Testing seven moments of three qubits

X, Y, Z are Pauli matrices. Does any state have these means?
  (a) ⟨X₂⟩ = 0.7, ⟨X₁Z₂⟩ = 0.5, ⟨X₂X₃⟩ = 0.3, ⟨Y₁Y₂⟩ = −0.4, ⟨Z₁X₂⟩ = −0.8, ⟨Z₁X₃⟩ = −0.5, ⟨Y₁Y₂X₃⟩ = −0.9
  (b) ⟨X₂⟩ = 0.5, ⟨X₁Z₂⟩ = −0.4, ⟨X₂X₃⟩ = 0.2, ⟨Y₁Y₂⟩ = −0.6, ⟨Z₁X₂⟩ = 0.8, ⟨Z₁X₃⟩ = 0.4, ⟨Y₁Y₂X₃⟩ = −0.8
  (c) ⟨X₂⟩ = 0, ⟨X₁Z₂⟩ = −0.4, ⟨X₂X₃⟩ = 0, ⟨Y₁Y₂⟩ = 0.6, ⟨Z₁X₂⟩ = 0.2, ⟨Z₁X₃⟩ = 0.7, ⟨Y₁Y₂X₃⟩ = 0.4
  (d) ⟨X₂⟩ = 0.4, ⟨X₁Z₂⟩ = −0.9, ⟨X₂X₃⟩ = 0.1, ⟨Y₁Y₂⟩ = 0.7, ⟨Z₁X₂⟩ = −0.8, ⟨Z₁X₃⟩ = −0.1, ⟨Y₁Y₂X₃⟩ = 0.7

(a) For A = x₁ + x₂·Z₁X₂ + x₃·X₁Z₂ + x₄·iX₁Y₂ + x₅·Z₁X₃ with real x, every state has ⟨A†A⟩ = xᵀMx ≥ 0. Here Mᵢⱼ is the real part of ⟨Oᵢ†Oⱼ⟩, for the operators O in A:
  M₁₁ = 1; M₁₂ = ⟨Z₁X₂⟩; M₁₃ = ⟨X₁Z₂⟩; M₁₄ = 0; M₁₅ = ⟨Z₁X₃⟩
  M₂₂ = 1; M₂₃ = ⟨Y₁Y₂⟩; M₂₄ = 0; M₂₅ = ⟨X₂X₃⟩
  M₃₃ = 1; M₃₄ = ⟨X₂⟩; M₃₅ = 0
  M₄₄ = 1; M₄₅ = −⟨Y₁Y₂X₃⟩
  M₅₅ = 1
With the given numbers, M = [[1, −0.8, 0.5, 0, −0.5], [−0.8, 1, −0.4, 0, 0.3], [0.5, −0.4, 1, 0.7, 0], [0, 0, 0.7, 1, 0.9], [−0.5, 0.3, 0, 0.9, 1]]. No principal 2 × 2 minor is negative. Completing squares,
  10xᵀMx = (1/10)(7x₃ + 10x₄ + 9x₅)² + (1/10)(10x₁ − 8x₂ + 5x₃ − 5x₅)² + (1/65)(13x₃ − 19x₅)² + (1/90)(18x₂ − 5x₅)² − (1505/234)x₅².

The squared forms are independent, so a negative coefficient makes xᵀMx negative for some x, and no state has these means. For example, A = X₁Z₂ − iX₁Y₂ + Z₁X₃ demands 3 − 2⟨X₂⟩ + 2⟨Y₁Y₂X₃⟩ ≥ 0, but 3 − 2·0.7 + 2·(−0.9) = −0.2.

(b) With the given numbers, M = [[1, 0.8, −0.4, 0, 0.4], [0.8, 1, −0.6, 0, 0.2], [−0.4, −0.6, 1, 0.5, 0], [0, 0, 0.5, 1, 0.8], [0.4, 0.2, 0, 0.8, 1]]. Completing squares,
  10xᵀMx = (1/10)(5x₃ + 10x₄ + 8x₅)² + (2/5)(5x₁ + 4x₂ − 2x₃ + 2x₅)² + (2/25)(−3x₂ − 6x₃ + 5x₅)² + (1/450)(36x₂ − 53x₃)² − (29/9)x₃².

No state has these means: A = 1 − Z₁X₂ − X₁Z₂ + 2iX₁Y₂ − 2Z₁X₃ demands 11 − 2⟨Z₁X₂⟩ − 2⟨X₁Z₂⟩ − 4⟨Z₁X₃⟩ + 2⟨Y₁Y₂⟩ + 4⟨X₂X₃⟩ − 4⟨X₂⟩ + 8⟨Y₁Y₂X₃⟩ ≥ 0, but 11 − 2·0.8 − 2·(−0.4) − 4·0.4 + 2·(−0.6) + 4·0.2 − 4·0.5 + 8·(−0.8) = −0.2.

(c) With the given numbers, M = [[1, 0.2, −0.4, 0, 0.7], [0.2, 1, 0.6, 0, 0], [−0.4, 0.6, 1, 0, 0], [0, 0, 0, 1, −0.4], [0.7, 0, 0, −0.4, 1]]. Completing squares,
  10xᵀMx = (2/5)(5x₄ − 2x₅)² + (7/30)(5x₁ + 6x₅)² + (2/5)(x₁ + 5x₂ + 3x₃)² + (1/40)(−13x₁ + 16x₃)² − (11/24)x₁².

No state has these means: A = 4 − 2Z₁X₂ + 3X₁Z₂ − iX₁Y₂ − 3Z₁X₃ demands 39 − 16⟨Z₁X₂⟩ + 24⟨X₁Z₂⟩ − 24⟨Z₁X₃⟩ − 12⟨Y₁Y₂⟩ + 12⟨X₂X₃⟩ − 6⟨X₂⟩ − 6⟨Y₁Y₂X₃⟩ ≥ 0, but 39 − 16·0.2 + 24·(−0.4) − 24·0.7 − 12·0.6 − 6·0.4 = −0.2.

(d) With the given numbers, M = [[1, −0.8, −0.9, 0, −0.1], [−0.8, 1, 0.7, 0, 0.1], [−0.9, 0.7, 1, 0.4, 0], [0, 0, 0.4, 1, −0.7], [−0.1, 0.1, 0, −0.7, 1]]. Completing squares,
  10xᵀMx = (1/10)(4x₃ + 10x₄ − 7x₅)² + (1/10)(10x₁ − 8x₂ − 9x₃ − x₅)² + (1/30)(−2x₂ + 3x₃ + 19x₅)² + (1/195)(26x₂ + 11x₅)² − (199/26)x₅².

No state has these means: A = 3 + 3X₁Z₂ − 2iX₁Y₂ − Z₁X₃ demands 23 + 18⟨X₁Z₂⟩ − 6⟨Z₁X₃⟩ − 12⟨X₂⟩ − 4⟨Y₁Y₂X₃⟩ ≥ 0, but 23 + 18·(−0.9) − 6·(−0.1) − 12·0.4 − 4·0.7 = −0.2.